Raising a lower bound with batches of operators: one N=O bond and one lone pair of dinitrogen trioxide with its O1–N2–N3–O4 dihedral at 30°

Dinitrogen trioxide (N₂O₃, SMILES O=N[N+](=O)[O-], with its heavy atoms numbered from the left), turned about its N2–N3 bond so that the dihedral O1–N2–N3–O4 is 30° (from 180°). Bond lengths in Å: O1–N2 1.16. We keep 6 electrons in 5 delocalized RHF/6-31G orbitals, named by their main parts, and freeze the other 32. Filled in the mean field: 1 = σ(O1–N2) + sp(O1), 2 = σ(O1–N2) − sp(O1), 3 = π(O1–N2). Empty: 4 = π*(O1–N2), 5 = σ*(O1–N2).

Let a_p and b_p remove an up and a down electron from orbital p, and E_pq = a_p†a_q + b_p†b_q. Then H = Σ h_pq E_pq + ½ Σ (pq|rs) (E_pq E_rs − δ_qr E_ps) is defined by these rounded integrals, with h_pq = h_qp and (pq|rs) = (qp|rs) = (rs|pq). Any others are set to zero. That can drop small repulsion integrals, apart from their mean field, which we add to h. With that and the rounding, this H is only a model of the active space. Energies are in millihartree.
h11 = −4948, h22 = −4016, h33 = −3580, h44 = −3181, h55 = −3063, h12 = −72, h15 = −417, h25 = −85, h34 = −472
(11|11) = 857, (11|22) = 664, (11|33) = 641, (11|44) = 621, (11|55) = 774, (22|22) = 802, (22|33) = 570, (22|44) = 556, (22|55) = 624, (33|33) = 578, (33|44) = 581, (33|55) = 609, (44|44) = 620, (44|55) = 630, (55|55) = 775
(12|12) = 105, (13|13) = 91, (14|14) = 46, (15|15) = 151, (23|23) = 42, (24|24) = 48, (25|25) = 98, (34|34) = 197, (35|35) = 31, (45|45) = 42
(11|12) = 80, (11|15) = 110, (11|25) = −17, (11|34) = 88, (22|12) = −69, (22|15) = 73, (22|25) = 94, (22|34) = 157, (33|12) = 21, (33|15) = 49, (33|25) = −14, (33|34) = 47, (44|12) = 37, (44|15) = 12, (44|25) = −38, (44|34) = −11, (55|12) = 92, (55|15) = 44, (55|25) = −44, (55|34) = 14
(12|15) = −39, (12|25) = −75, (12|34) = −89, (13|14) = 37, (13|23) = −18, (13|24) = −50, (13|35) = 10, (13|45) = 49, (14|23) = −33, (14|24) = −22, (14|35) = 30, (14|45) = 7, (15|25) = 74, (15|34) = 123, (23|24) = 29, (23|35) = −13, (23|45) = 7, (24|35) = 5, (24|45) = −22, (25|34) = 96

E₀ is the lowest energy of this finite-basis H for 6 electrons with total spin 0. ⟨H⟩ is linear in the moments γ_pq = ⟨E_pq⟩ and Γ(pq|rs) = ⟨E_pq E_rs⟩ − δ_qr γ_ps, the spin-free one- and two-electron reduced density matrices (RDMs). As H is real, we can take the state to be real, with γ_pq = γ_qp and Γ(pq|rs) = Γ(rs|pq) = Γ(qp|sr). Minimizing ⟨H⟩ over all values of the moments that meet a chosen set of necessary conditions is a semidefinite program, and gives a lower bound (the variational 2-RDM method, or bootstrap).

Our operators are the excitations E_pq, the triplet excitations M_pq = √6 b_p†a_q, the singlet pairs S_pq = b_q a_p + b_p a_q, the triplet pairs T_pq = √6 a_q a_p, the hole pairs S† and T†, and c_p = √2 a_p and c†. The square roots only clear fractions. Averaging a state over all directions of its spin leaves γ and Γ unchanged, so we always do so, for trial states too. Then γ and Γ determine the averages of our operators' products.

The N-representability conditions that we impose are:
- Sum rules, two for the number of electrons and one for the total spin: Σ γ_pp = 6, Σ_r Γ(pq|rr) = 5γ_pq and Σ_r Γ(pr|rq) = −γ_pq.
- Box bounds: 0 ≤ γ_pp ≤ 2, 0 ≤ Γ(pp|qq) ≤ 4, and any other γ is within ±1 and Γ within ±2.
- ⟨A†A⟩ ≥ 0 for each single operator A above.
- The square O†O has ⟨O†O⟩ ≥ 0 for every real combination O of the operators in a chosen basis, so that their moment matrix ⟨A†B⟩ is positive semidefinite. It has a block for each type of operator, and the constant 1 counts as type E. Complete blocks give the P (S, T), Q (S†, T†) and G (E, M) conditions.

This H is small enough to diagonalize, so we do that first. To make a trial state, we take the main kets of the exact lowest state, and optimize and round their amplitudes. This trial state, which we don't normalize, gives an upper bound. In its kets, pq creates the singlet pair a_p†b_q† + a_q†b_p†, and pp creates a_p†b_p†.
ψ = 100|11 22 33⟩ − 21|11 22 44⟩ − 4|11 25 34⟩ − 4|11 33 55⟩ − 4|22 33 55⟩ − 3|11 33 44⟩ − 2|11 22 34⟩ + 2|12 33 55⟩ + 2|13 22 45⟩ − 2|15 22 34⟩ + |11 44 55⟩ − |12 44 55⟩ − |22 33 44⟩ + |22 44 55⟩
Its energy is U ≈ −15912.265, and its correlation energy, counted from its first ket, is 85. The orbitals hold 1.99, 1.99, 1.90, 0.10 and 0.02 electrons. By the gap we mean U minus the lower bound, and by a gain or loss a rise or fall of the lower bound. We also solve with complete blocks beforehand, and use that bound and E₀ to judge our progress and decide when to stop.

We start with these operators in the basis:
Complete blocks: S†, T†
The bound is then −16138.5.

For a large molecule, one solve for each operator is too slow, so here we add batches of up to 4. A candidate is an operator or small group that would give its block a negative eigenvalue at the minimizer, and its square is that of the lowest eigenvector. In each round we shortlist up to 80 candidates, by cheap estimates that use ψ. Choices are made before rounding, and ties or very near ties are broken arbitrarily. Gains, losses and computed bounds follow from the rounded gaps, so a very small gain or loss shows as zero. Moments, matrix entries, weights and other diagnostics are each rounded from unrounded values, so they can disagree in the last digits, or show as zero when small. Numbers are computed in floating point unless they are called proved. Proved bounds are rounded outwards, and the windows between them come from the printed numbers, as do percentages. By the minimizer we mean the optimal moments, taken near their analytic centre if they aren't unique.

If a square averages to −v at the minimizer, forcing it up to zero should raise the bound by about kv²/2, where k is its stiffness. A new operator often gains more than that, since it allows other squares too. One extra solve gives the stiffness of every square: 1/k = gᵀ(∇²Φ)⁻¹g, where g is the gradient of that average with respect to the independent moments, and Φ = −μ Σ log det is the interior-point solver's barrier, summed over the blocks and scalar inequalities, at the central path's point with μ = gap/200.

Candidates can overlap, if they push the minimizer the same way. With C_ij = g_iᵀ(∇²Φ)⁻¹g_j, the overlap of two is C_ij/√(C_ii C_jj), and a batch's joint estimate is the maximum of w·v − wᵀCw/2 over weights w ≥ 0. We fill batches in several ways: by violation per operator, by estimate per operator, by whatever adds most to the joint estimate per operator, and by estimate within each of the two most promising blocks, if that gives a full batch that is new. To offset the factors √6, we divide the violations in blocks M, T and T† by 3 before comparing them. We then solve again for each batch and keep the best. The gains of single candidates and pairs are shown only for comparison, and the pairs are mostly those with the lowest and highest overlaps.

The dual solution is a certificate: it writes ⟨H⟩ as the bound plus nonnegative terms, such as weighted squares. A term's slack is its value in ψ, so the slacks add up to the gap and show where the bound, or ψ, falls short. In a tight certificate, an operator's square can therefore have a large weight only if the operator nearly annihilates ψ. A certificate's split into squares isn't unique, so squares that we quote in different places can come from different splits.

Round 1. The gap is 226.2.
Terms with most slack, taking at most one from each block: the square of S12† + 0.93 S11† + 0.78 S55† + 0.71 S22† + … with weight 26 has 75; the square of T13† + 0.89 T23† − 0.32 T45† − 0.11 T14† + … with weight 150 has 62.
The off-diagonal moments that lower the minimizer's energy most, relative to ψ, are Γ(15|34) = −0.59 (−0.12 in ψ; coefficient 246 in ⟨H⟩, counting every term with this moment), Γ(25|34) = −0.70 (−0.15 in ψ; coefficient 192 in ⟨H⟩), Γ(45|45) = −1.87 (0.00 in ψ; coefficient 42 in ⟨H⟩) and γ34 = 0.04 (−0.03 in ψ; coefficient −944 in ⟨H⟩).
The candidates in any of the batches:
add | lowest eigenvector of the enlarged matrix | eigenvalue −v | eigenvector's square in ψ | k | kv²/2 | gain
E25, E43 | 0.9 E25 + 0.3 E43 | −0.17 | 0.12 | 1300 | 19 | 30.4
E45, E54 | 0.7 E45 + 0.7 E54 | −1.9 | 0.06 | 120 | 217 | 50.0
M13, M32 | 0.9 M13 − 0.5 M32 | −0.10 | 0.081 | 860 | 4.3 | 12.0
M45, M54 | 0.7 M45 − 0.7 M54 | −5.6 | 0.16 | 16 | 251 | 50.4
S35, S45 | 0.8 S35 + 0.6 S45 | −0.10 | 0.011 | 460 | 2.3 | 2.4
S44, S55 | 0.7 S44 + 0.7 S55 | −3.5 | 0.10 | 37 | 227 | 47.1
Some pairs of them:
one | other | overlap | gain from both
E25, E43 | E45, E54 | 0.05 | 73.5
E25, E43 | S35, S45 | −0.26 | 34.3
E45, E54 | M45, M54 | 0.92 | 50.5
M45, M54 | S44, S55 | 0.98 | 50.4
The batches:
filled by | candidates | sum of estimates | joint estimate | gain
most violated | S44, S55; E45, E54 | 444 | 230 | 50.0
highest estimates | M45, M54; S44, S55 | 478 | 244 | 50.4
best joint estimate | M45, M54; E25, E43 | 270 | 254 | 74.4
block M only | M45, M54; M13, M32 | 255.3 | 244 | 50.6
block S only | S44, S55; S35, S45 | 229.3 | 229 | 50.0
We keep E25, E43, M45 and M54. The new certificate has E43 in the square of E25 + 0.23 E43, with weight 246, and its cross terms with E43 supply 113 of the coefficient 192 of Γ(25|34) in ⟨H⟩.

Round 2. The gap is 151.8.
Slack in each block or other part of the certificate, leaving out any that rounds to zero: single operators 2, E 12, M 1, S† 73, T† 64.
The candidates in any of the batches:
add | eigenvector | −v | in ψ | k | kv²/2 | gain
E15 | 0.8 E15 + 0.4 E25 + 0.3 E43 | −0.16 | 0.12 | 2200 | 28 | 32.4
E15, E34 | 0.6 E15 + 0.5 E34 + 0.5 E25 + 0.4 E43 | −0.33 | 0.095 | 1200 | 65 | 84.9
E24, E45 | 0.7 E45 − 0.7 E24 | −0.23 | 0.011 | 470 | 12 | 7.3
E34 | 0.7 E25 + 0.7 E34 + 0.3 E43 | −0.20 | 0.051 | 1100 | 22 | 28.6
E52 | E25 + 0.2 E43 + 0.1 E52 | −0.037 | 0.064 | 4400 | 3.0 | 6.1
M24 | 0.7 M45 + 0.7 M24 − 0.1 M54 | −0.66 | 0.029 | 63 | 14 | 7.6
M34, M43, M44 | 0.7 M44 + 0.7 M34 − 0.1 M43 | −0.53 | 0.018 | 130 | 18 | 7.9
M35 | 0.7 M45 − 0.6 M35 − 0.3 M54 | −0.27 | 0.053 | 91 | 3.3 | 4.5
Some pairs of them:
one | other | overlap | gain from both
E24, E45 | E52 | −0.41 | 16.4
E24, E45 | M24 | 0.90 | 7.7
E52 | M24 | −0.42 | 15.6
M34, M43, M44 | M35 | 0.56 | 7.9
The batches:
filled by | candidates | sum of estimates | joint estimate | gain
most violated | M24; E34; E15; M35 | 67.3 | 93 | 96.4
highest estimates | E15, E34; M24; M35 | 82.3 | 104 | 96.4
best joint estimate | E15, E34; M24; E52 | 82.0 | 123 | 111.3
block E only | E15, E34; E24, E45 | 77 | 100 | 91.8
block M only | M24; M34, M43, M44 | 32 | 40 | 18.2
We keep E15, E34, E52 and M24.

Round 3. The gap is 40.5.
The candidates in any of the batches:
add | eigenvector | −v | in ψ | k | kv²/2 | gain
1 | 0.7 E25 + 0.5 E34 + 0.4 E15 − 0.05 + … | −0.0026 | 0.017 | 26000 | 0.1 | 0.3
E44 | 0.7 E34 − 0.6 E44 + 0.3 E15 + 0.3 E43 + … | −0.19 | 0.078 | 810 | 15 | 9.4
E51 | 0.7 E15 + 0.6 E34 + 0.4 E25 + 0.1 E51 + … | −0.039 | 0.017 | 12000 | 9.1 | 12.6
E55 | 0.6 E55 + 0.6 E34 + 0.3 E15 + 0.2 E25 + … | −0.16 | 0.025 | 700 | 9.0 | 5.7
M14 | 0.7 M14 − 0.7 M45 + 0.4 M54 − 0.05 M24 | −0.18 | 0.056 | 69 | 1.1 | 1.1
M34, M44 | 0.8 M44 + 0.6 M34 | −0.47 | 0.10 | 130 | 14 | 6.0
M35 | 0.7 M45 − 0.7 M35 − 0.2 M54 + 0.03 M24 | −0.44 | 0.042 | 110 | 11 | 5.0
S35, S45 | 0.7 S35 + 0.7 S45 | −0.31 | 0.011 | 340 | 16 | 5.3
Some pairs of them:
one | other | overlap | gain from both
1 | E44 | 0.11 | 12.1
E44 | S35, S45 | 0.86 | 9.5
E51 | E55 | −0.32 | 19.2
M34, M44 | S35, S45 | 0.96 | 6.0
The batches:
filled by | candidates | sum of estimates | joint estimate | gain
most violated | E44; E55; S35, S45 | 40.0 | 17 | 10.5
highest estimates | E44; M35; E51; E55 | 44.1 | 32 | 23.8
best joint estimate | E44; E51; S35, S45 | 40.1 | 35 | 22.9
block E only | E44; E51; E55; 1 | 33.2 | 31 | 26.3
block M only | M35; M34, M44; M14 | 26.1 | 16 | 7.2
We keep the constant, E44, E51 and E55.

Round 4. The gap is 14.19.
Terms with most slack: the square of S11† + 0.89 S33† + 0.65 S22† + 0.25 S44† + … with weight 73 has 2.9; the square of E15 + 0.79 E25 + 0.75 E34 + 0.3 E43 + … with weight 260 has 2.0.
The candidates in any of the batches:
add | eigenvector | −v | in ψ | k | kv²/2 | gain
E21 | 0.9 E25 − 0.4 E21 − 0.2 E55 + 0.09 E43 + … | −0.0028 | 0.0026 | 31000 | 0.12 | 0.35
M13 | 0.7 M45 − 0.6 M13 − 0.3 M54 + 0.2 M24 | −0.016 | 0.040 | 2500 | 0.32 | 0.37
M14 | 0.7 M45 − 0.7 M14 − 0.2 M54 + 0.1 M24 | −0.14 | 0.030 | 58 | 0.57 | 0.53
M23 | 0.8 M45 − 0.5 M23 − 0.3 M54 + 0.2 M24 | −0.021 | 0.038 | 1200 | 0.26 | 0.36
M35 | 0.8 M35 + 0.5 M54 − 0.4 M45 − 0.08 M24 | −0.11 | 0.085 | 34 | 0.21 | 0.40
S33, S34, S44, S55 | 0.7 S55 − 0.5 S34 + 0.4 S44 + 0.1 S33 | −0.17 | 0.025 | 73 | 1.1 | 1.68
S34, S55 | 0.7 S34 − 0.7 S55 | −0.11 | 0.019 | 45 | 0.27 | 0.22
Some pairs of them:
one | other | overlap | gain from both
M14 | S33, S34, S44, S55 | 0.12 | 2.18
M23 | S34, S55 | −0.31 | 0.73
M35 | S33, S34, S44, S55 | 0.96 | 1.89
M35 | S34, S55 | 0.98 | 0.40
The batches:
filled by | candidates | sum of estimates | joint estimate | gain
most violated | S34, S55; M14; M35 | 1.05 | 0.76 | 0.86
highest estimates | M14; M13; M23; M35 | 1.36 | 1.1 | 1.43
best joint estimate | M14; M23; M35; E21 | 1.16 | 1.3 | 1.67
block S only | S33, S34, S44, S55 | 1.1 | 1.1 | 1.68
We keep S33, S34, S44 and S55. To see why S44 and S33 go together, note that S44|11 22 44⟩ = S33|11 22 33⟩. These kets have amplitudes −21 and 100 in ψ, so they cancel in S44 + 0.21 S33. Its square averages to 0.0042 in ψ, against 0.17 for S44 alone. The new certificate has S33 in the square of S55 + 0.76 S44 + 0.21 S33 − 0.14 S34, with weight 12, and its cross terms with S33 supply 10 of the coefficient 31 of Γ(35|35) in ⟨H⟩.

Round 5. The gap is 12.51.
The candidates in any of the batches:
add | eigenvector | −v | in ψ | k | kv²/2 | gain
E14, E45 | 0.8 E14 + 0.6 E45 | −0.039 | 0.0075 | 480 | 0.37 | 0.40
E21 | 0.9 E25 − 0.4 E21 − 0.3 E55 + 0.07 E43 + … | −0.0034 | 0.0025 | 32000 | 0.18 | 0.40
E22 | 0.8 E15 + 0.3 E34 + 0.2 E22 − 0.4 + … | −0.0016 | 0.0016 | 130000 | 0.17 | 0.39
M14 | 0.7 M14 − 0.7 M45 − 0.3 M24 + … | −0.11 | 0.017 | 63 | 0.38 | 0.50
S11 | 0.8 S55 + 0.5 S44 + 0.2 S33 + 0.05 S11 + … | −0.011 | 0.019 | 5300 | 0.32 | 0.23
S15 | 0.7 S15 + 0.6 S44 + 0.3 S55 + 0.1 S33 + … | −0.061 | 0.014 | 160 | 0.30 | 0.37
S22 | 0.8 S55 + 0.6 S44 + 0.2 S33 + 0.07 S22 + … | −0.022 | 0.016 | 3500 | 0.85 | 0.45
S25 | 0.6 S25 − 0.6 S44 − 0.5 S55 + 0.3 S34 + … | −0.023 | 0.018 | 2000 | 0.53 | 0.42
Some pairs of them:
one | other | overlap | gain from both
E14, E45 | E22 | −0.04 | 0.78
E14, E45 | M14 | 0.99 | 0.52
M14 | S15 | 0.98 | 0.50
S11 | S15 | 0.04 | 0.58
The batches:
filled by | candidates | sum of estimates | joint estimate | gain
most violated | S15; M14; S25; S22 | 2.06 | 1.3 | 1.23
highest estimates | S22; S25; M14; S11 | 2.08 | 1.3 | 1.47
best joint estimate | S22; M14; S25; E22 | 1.93 | 1.4 | 1.50
block S only | S22; S25; S11; S15 | 2.00 | 1.2 | 1.36
block E only | E21; E14, E45; E22 | 0.72 | 0.58 | 1.08
We keep E22, M14, S22 and S25.

Round 6. The gap is 11.01.
Off the diagonal, the energy is lowered most by Γ(22|34) = −0.083 (−0.060 in ψ; coefficient 314 in ⟨H⟩), γ15 = 0.011 (0.002 in ψ; coefficient −834 in ⟨H⟩) and Γ(15|34) = −0.133 (−0.116 in ψ; coefficient 246 in ⟨H⟩).
The candidates in any of the batches:
add | eigenvector | −v | in ψ | k | kv²/2 | gain
E12 | 0.9 E15 − 0.3 E12 + 0.2 E22 − 0.3 + … | −0.0010 | 0.0011 | 300000 | 0.15 | 0.30
E31, E32, E45 | 0.9 E45 + 0.4 E31 + 0.3 E32 | −0.014 | 0.0038 | 14000 | 1.4 | 1.00
M12, M21, M44 | 0.8 M44 − 0.5 M12 − 0.4 M21 | −0.014 | 0.022 | 4000 | 0.39 | 0.38
M42 | 0.7 M24 − 0.5 M14 + 0.4 M45 − 0.04 M42 + … | −0.0074 | 0.010 | 3000 | 0.08 | 0.10
S11 | 0.9 S55 + 0.4 S44 + 0.2 S34 + 0.05 S11 + … | −0.011 | 0.015 | 4500 | 0.27 | 0.23
Some pairs of them:
one | other | overlap | gain from both
E12 | S11 | 0.08 | 0.51
E31, E32, E45 | M12, M21, M44 | 0.74 | 1.00
M12, M21, M44 | S11 | 0.01 | 0.66
M42 | S11 | −0.06 | 0.33
The batches:
filled by | candidates | sum of estimates | joint estimate | gain
most violated | S11; E31, E32, E45 | 1.67 | 1.7 | 1.45
highest estimates | E31, E32, E45; S11 | 1.67 | 1.7 | 1.45
best joint estimate | E31, E32, E45; S11 | 1.67 | 1.7 | 1.45
block E only | E31, E32, E45; E12 | 1.55 | 1.5 | 1.29
block M only | M12, M21, M44; M42 | 0.47 | 0.50 | 0.45
We keep E31, E32, E45 and S11.

Round 7. The gap is 9.56.
The candidates in any of the batches:
add | eigenvector | −v | in ψ | k | kv²/2 | gain
E14, E35, E53 | 0.8 E35 + 0.6 E14 − 0.06 E45 + 0.04 E53 + … | −0.0085 | 0.0063 | 35000 | 1.3 | 1.17
E21 | 0.9 E25 − 0.4 E21 − 0.2 E55 + 0.2 + … | −0.0015 | 0.0016 | 77000 | 0.09 | 0.20
E24, E35 | 0.8 E35 + 0.5 E24 − 0.2 E45 − 0.08 E31 + … | −0.0060 | 0.0021 | 13000 | 0.23 | 0.57
E54 | 0.9 E45 + 0.3 E31 + 0.3 E32 − 0.1 E54 | −0.0022 | 0.0047 | 55000 | 0.13 | 0.25
M13, M32 | 0.8 M45 − 0.5 M13 + 0.2 M32 + 0.1 M54 + … | −0.013 | 0.024 | 3400 | 0.29 | 0.29
M23 | 0.8 M45 − 0.4 M23 + 0.2 M24 − 0.2 M14 + … | −0.0037 | 0.032 | 3100 | 0.02 | 0.06
M31 | 0.9 M45 + 0.3 M24 + 0.2 M54 + 0.1 M31 + … | −0.0037 | 0.035 | 2900 | 0.02 | 0.05
M32 | 0.9 M45 + 0.2 M54 + 0.2 M32 + 0.2 M24 + … | −0.0082 | 0.029 | 2400 | 0.08 | 0.12
S12 | 0.9 S55 − 0.3 S44 + 0.1 S34 + 0.06 S12 + … | −0.0078 | 0.0080 | 4900 | 0.15 | 0.28
Some pairs of them:
one | other | overlap | gain from both
E14, E35, E53 | E21 | −0.21 | 1.47
E54 | S12 | 0.13 | 0.49
M13, M32 | M23 | 0.77 | 0.47
M31 | M32 | 0.88 | 0.22
The batches:
filled by | candidates | sum of estimates | joint estimate | gain
most violated | S12; E24, E35; M32 | 0.46 | 0.41 | 0.94
highest estimates | E14, E35, E53; S12 | 1.45 | 1.4 | 1.40
best joint estimate | E14, E35, E53; E21 | 1.39 | 1.5 | 1.47
block E only | E14, E35, E53; E54 | 1.43 | 1.3 | 1.40
block M only | M13, M32; M23; M31 | 0.33 | 0.27 | 0.51
We keep E14, E21, E35 and E53.

Round 8. The gap is 8.09.
Terms with most slack: the square of E15 + 0.89 E34 + 0.8 E25 + 0.31 E43 + … with weight 247 has 1.5; the square of S14† + 0.41 S24† + 0.15 S13† − 0.08 S35† + … with weight 159 has 1.1; the square of T15† + 0.39 T25† − 0.24 T34† + 0.07 T12† with weight 106 has 0.5.
Off the diagonal, the energy is lowered most by Γ(22|34) = −0.083 (−0.060 in ψ; coefficient 314 in ⟨H⟩), γ15 = 0.010 (0.002 in ψ; coefficient −834 in ⟨H⟩) and Γ(11|34) = −0.082 (−0.060 in ψ; coefficient 176 in ⟨H⟩).
The candidates in any of the batches:
add | eigenvector | −v | in ψ | k | kv²/2 | gain
E12 | 0.7 E15 − 0.4 E12 − 0.4 E25 − 0.3 + … | −0.00093 | 0.0010 | 150000 | 0.06 | 0.12
E23, E54 | 0.6 E45 − 0.6 E23 + 0.3 E32 − 0.3 E54 + … | −0.0072 | 0.0034 | 5300 | 0.14 | 0.27
E24, E42 | 0.6 E45 − 0.6 E24 + 0.4 E35 + 0.3 E14 + … | −0.0034 | 0.0017 | 17000 | 0.10 | 0.26
E41 | 0.7 E35 + 0.6 E14 − 0.3 E45 + 0.03 E41 + … | −0.0015 | 0.0049 | 150000 | 0.17 | 0.20
E42 | 0.7 E35 + 0.5 E14 + 0.4 E45 − 0.03 E42 + … | −0.0013 | 0.0028 | 120000 | 0.10 | 0.15
E54 | 0.9 E45 + 0.3 E31 − 0.3 E14 − 0.1 E54 + … | −0.0018 | 0.0045 | 69000 | 0.11 | 0.19
M13 | 0.6 M45 + 0.6 M13 + 0.4 M24 + 0.2 M54 + … | −0.0042 | 0.023 | 3300 | 0.03 | 0.04
M31, M32 | 0.9 M45 + 0.3 M24 + 0.2 M32 + 0.2 M54 + … | −0.012 | 0.020 | 3600 | 0.26 | 0.22
M32 | 0.9 M45 + 0.4 M24 + 0.2 M54 + 0.2 M32 + … | −0.0066 | 0.024 | 3700 | 0.08 | 0.09
M42 | 0.7 M24 + 0.6 M45 − 0.4 M14 − 0.03 M42 + … | −0.0044 | 0.017 | 4300 | 0.04 | 0.05
S12 | 0.9 S55 − 0.3 S44 + 0.1 S25 + 0.06 S12 + … | −0.0075 | 0.0042 | 5600 | 0.16 | 0.22
Some pairs of them:
one | other | overlap | gain from both
E12 | M32 | 0.01 | 0.23
E41 | S12 | −0.14 | 0.47
M13 | M31, M32 | 0.74 | 0.28
M13 | M32 | 0.75 | 0.11
The batches:
filled by | candidates | sum of estimates | joint estimate | gain
most violated | S12; E23, E54; M32 | 0.38 | 0.27 | 0.47
highest estimates | E41; S12; M31, M32 | 0.59 | 0.49 | 0.58
best joint estimate | E41; S12; E24, E42 | 0.43 | 0.56 | 0.80
block E only | E41; E54; E42; E12 | 0.44 | 0.41 | 0.69
block M only | M31, M32; M42; M13 | 0.33 | 0.26 | 0.33
We keep E24, E41, E42 and S12. Note that E35|11 25 34⟩ = −E42|11 22 33⟩. These kets have amplitudes −4 and 100 in ψ, so they cancel in E35 − 0.04 E42. Its square averages to 0.00071 in ψ, against 0.0038 for E35 alone. The new certificate has E42 in the square of E35 + 0.83 E14 + 0.69 E45 − 0.03 E42 + …, with weight 87.

With 32 operators added, the bound is −15919.56 and the gap is 7.29. We stop here to keep the program small.

To judge what completing one block would gain, we can add up kv²/2 over the negative eigenvectors that it would have at the last minimizer:
block | lowest eigenvalue | Σ kv²/2 | gain
E | −0.0068 | 0.37 | 0.61
M | −0.035 | 1.4 | 2.01
S | −0.0022 | 0.04 | 0.06
T | 0.0009 | 0 | 0.00
Completing every block, which gives all of P, Q and G, would leave a gap of 4.36. Adding the T1 and T2 conditions as well, ⟨O†O + OO†⟩ ≥ 0 for every cubic O, would leave 1.552.

Call an orbital full if it holds over 1.5 electrons in ψ, empty if under 0.5, and otherwise half-full. This is what the bound loses when a whole class of operators is taken out of the basis, leaving aside the constant and any linear operators:
block | takes electrons from | puts them into | operators | loss
E | empty | full | 6 | 159.9
E | full | full | 4 | 1.69
E | full | empty | 6 | 159.6
E | empty | empty | 3 | 4.11
M | empty | full | 2 | 0.00
M | empty | empty | 2 | 0.00
S | full, full | – | 4 | 2.07
S | empty, full | – | 2 | 0.09
S | empty, empty | – | 2 | 2.34
S† | – | full, full | 6 | 422
S† | – | empty, full | 6 | 144.0
S† | – | empty, empty | 3 | 17.74
T† | – | full, full | 3 | 2.78
T† | – | empty, full | 6 | 4.70
T† | – | empty, empty | 1 | 0.06

The sum-of-squares certificate for the conditions that we chose, rounded to rational numbers and verified in exact arithmetic, proves E₀ ≥ −15919.56. These are some of its main squares:
weight | operator | slack
544 | E15 + 0.36 E25 + 0.24 E34 − 0.19 + … | 0.8
271 | S11† + 0.12 S15† + 0.08 S33† + 0.08 S22† + … | 0.2
229 | E34 + 0.29 E25 + 0.23 E43 − 0.12 + … | 0.9
207 | E25 − 0.28 E21 − 0.11 E55 + 0.15 + … | 0.2
41 | S33† + 0.33 S34† + 0.2 S44† − 0.13 S25† + … | 0.2
17 | S44 − 0.22 S34 + 0.21 S33 − 0.07 S25 + … | 0.05
Since E15 puts an electron into the nearly full σ(O1–N2) + sp(O1), it nearly annihilates ψ, and its square averages to only 0.011 there.
Since S11† puts an electron into the nearly full σ(O1–N2) + sp(O1), it nearly annihilates ψ, and its square averages to only 0.0068 there.
Note that E34|11 22 44⟩ = E43|11 22 33⟩. These kets have amplitudes −21 and 100 in ψ, so they cancel in E34 + 0.21 E43. Its square averages to 0.021 in ψ, against 0.10 for E34 alone.

With the trial state, we have proved −15919.56 ≤ E₀ ≤ −15912.26, a window of 7.30, or 8.6% of ψ's correlation energy. Our earlier diagonalization gave E₀ ≈ −15913.77, so the lower bound is off by 5.79 and the upper by 1.51.